Stretching zero-point energy of 1,1,2-trifluorodisilane

Consider the 7 bonds of 1,1,2-trifluorodisilane (SMILES F[SiH2][SiH](F)F), with the dihedral H–Si–Si–F near 55°, leaving out all other motion: 1 is Si–F (1.625 Å, a = 1.76 Å⁻¹); 2 is Si–Si (2.354 Å, a = 1.19 Å⁻¹); 3 is Si–F (1.634 Å, a = 1.77 Å⁻¹); 4 is Si–F (1.622 Å, a = 1.77 Å⁻¹); 5 is Si–H (1.484 Å, a = 1.48 Å⁻¹); 6 is Si–H (1.489 Å, a = 1.47 Å⁻¹); 7 is Si–H (1.488 Å, a = 1.47 Å⁻¹). With Δrᵢ a bond's extension and aᵢ its Morse parameter, let xᵢ = aᵢΔrᵢ ∈ ℝ, pᵢ = −i∂/∂xᵢ and yᵢ = 1 − exp(−xᵢ). Wilson's kinetic matrix and B3LYP/def2-SVP force constants, rounded and without couplings under 0.4%, give symmetric matrices g and f. In cm⁻¹, H = p·gp + y·fy, with

p·gp = 4.62p₁² + 1.71p₂² + 4.67(p₃² + p₄²) + 38p₅² + 37.4(p₆² + p₇²) − 0.73p₁p₂ − 1.1p₁p₄ − 0.98(p₁p₅ + p₃p₆) − 0.78p₂p₃ − 0.84p₂p₄ − 0.96p₂p₅ − 0.74p₂p₆ − 0.75p₂p₇ − p₃p₇ − 0.97p₄p₅ − 0.89p₆p₇,
y·fy = 44100y₁² + 30500y₂² + 42400y₃² + 44200y₄² + 33800y₅² + 33600y₆² + 33700y₇² + 1400y₁y₂ + 760y₁y₃ + 2000y₁y₄ + 970y₁y₅ + 520(y₁y₆ + y₁y₇) + 1700y₂y₃ + 1200(y₂y₄ + y₃y₆) + 440y₂y₆ + 420y₂y₇ + 1000y₃y₄ + 670y₃y₅ + 1100y₃y₇ + 980y₄y₅ + 510y₄y₇ + 500y₆y₇.

Bound its lowest eigenvalue E. All claims are about this model, not about experiment.

Bounds, including any figure marked "at least", are rounded outwards (lower ones down, upper ones up); within lower bounds, ε and d·η/2 are rounded up, and the bonds' energies down. The percentages below come from the printed numbers.

Uncoupled, each bond would be a Morse oscillator with energy √(gᵢᵢfᵢᵢ) − gᵢᵢ/4, in all 450.223 + 227.947 + 443.813 + 453.161 + 1123.814 + 1111.650 + 1113.316 = 4923.924. Since |2gᵢⱼpᵢpⱼ| ≤ ε(gᵢᵢpᵢ² + gⱼⱼpⱼ²) for ε = |gᵢⱼ|/√(gᵢᵢgⱼⱼ), and likewise for f, paying for the cross terms leaves the shares (0.714, 0.428, 0.785, 0.695, 0.866, 0.903, 0.903) of the gᵢᵢ and (0.921, 0.925, 0.915, 0.928, 0.965, 0.962, 0.956) of the fᵢᵢ. So E ≥ 365.2 + 143.51 + 376.2 + 364.05 + 1027.8 + 1036.36 + 1034.65 = 4347.77, and with one quantum in bond 2 the next level is at least 4633.69.

Completing a square with any vector field F(x) gives p·gp ≥ div F − F·g⁻¹F. Take F = N(y − η) for a matrix N with diagonal d, so that div F = Σdᵢ(1 − yᵢ), and put η = f⁻¹d/2. What remains is a quadratic form, and

E ≥ tr N − d·η/2 whenever f − Nᵀg⁻¹N ⪰ 0.

For N = diag(396.5, 132.2, 407.4, 393.3, 1093.7, 1095.9, 1098.7) that matrix has the pivots 8670, 18800, 5710, 6670, 917, 791, 9.91, and E ≥ 4617.7 − 28.92. The choice N = √(gf) makes the matrix vanish. Its trace is half the sum of the harmonic frequencies 436.6, 860.3, 892.1, 947.1, 2237.7, 2248.8, 2266.5, which before their rounding is at least 4944.589. It has d = (449.26, 223.40, 443.63, 452.08, 1133.02, 1120.77, 1122.44) and η = (0.00452, 0.00311, 0.00450, 0.00464, 0.0166, 0.0164, 0.0164), whose unrounded values give d·η/2 ≤ 31.194.

From above, take the product of exp(−bᵢ(1 − mᵢ)xᵢ + bᵢyᵢ), with b = (97.7, 133.6, 95.28, 97.29, 29.82, 29.97, 30.02) and means ⟨y⟩ = m = (0.00455, 0.00319, 0.00451, 0.00466, 0.0166, 0.0164, 0.0164). Its energy is 2446.70 (kinetic) + 2446.82 (variances) + 31.27 (m·fm). Ritz's method multiplies it by polynomials in y. Each distance below is to the best opposite bound, 4913.395 or 4913.417, relative to the anharmonic correction 31.194.

method | bound | distance | time
N diagonal | ≥ 4588.78 | 1040% | 30 ms
N on bonds that meet (31 entries) | ≥ 4901.2 | 39% | 50 ms
N full (49 entries) | ≥ 4913.395 | 0.071% | 20 ms
degree 0 (1 function) | ≤ 4924.8 | 37% | 60 ms
degree 2 (36 functions) | ≤ 4913.65 | 0.82% | 60 ms
degree 4 (330 functions) | ≤ 4913.422 | 0.087% | 70 ms
degree 6 (1716 functions) | ≤ 4913.417 | 0.071% | 100 ms

Temple's inequality cannot start, since 4633.69 is 280 below the trial energy. So 4913.395 ≤ E ≤ 4913.417 for 1,1,2-trifluorodisilane, and the uncoupled value is too high by at least 10.

Forcing some entries of N to zero, and maximizing its trace again, shows what the 5 kinds of pair with the largest |NᵢⱼNⱼᵢ| are worth; the loss is the fall in the lower bound. Couplings are relative to the geometric mean of the diagonal, and the correlation of the y's is the Ritz state's.

pairs | bonds | in g | in f | correlation | loss
(1,4) | Si–F, Si–F | −0.118 | 0.023 | −0.071 | 45
(2,4) | Si–Si, Si–F | −0.149 | 0.016 | −0.081 | 45
(1,2) | Si–F, Si–Si | −0.130 | 0.019 | −0.074 | 38
(2,3) | Si–Si, Si–F | −0.138 | 0.024 | −0.078 | 37
(2,5) | Si–Si, Si–H | −0.060 | 0 | −0.022 | 28

For other masses, recalculate the full N, and the Ritz value at degree 6 with b and m adapted to the new g. A deuteron on bond 5 makes g₅₅ = 19.69 and 4599.580 ≤ E ≤ 4599.603. A deuteron on bond 6 makes g₆₆ = 19.34 and 4602.473 ≤ E ≤ 4602.496. A deuteron on bond 7 makes g₇₇ = 19.34 and 4601.986 ≤ E ≤ 4602.009. In this model deuterium therefore prefers bond 5 (Si–H), by at least 2.3 cm⁻¹.

Gaps and ratios use the printed bounds unless stated. Intermediate decimals and uncertified values are each rounded from full precision. The final lower bound is that of the full N, kept to eight decimals.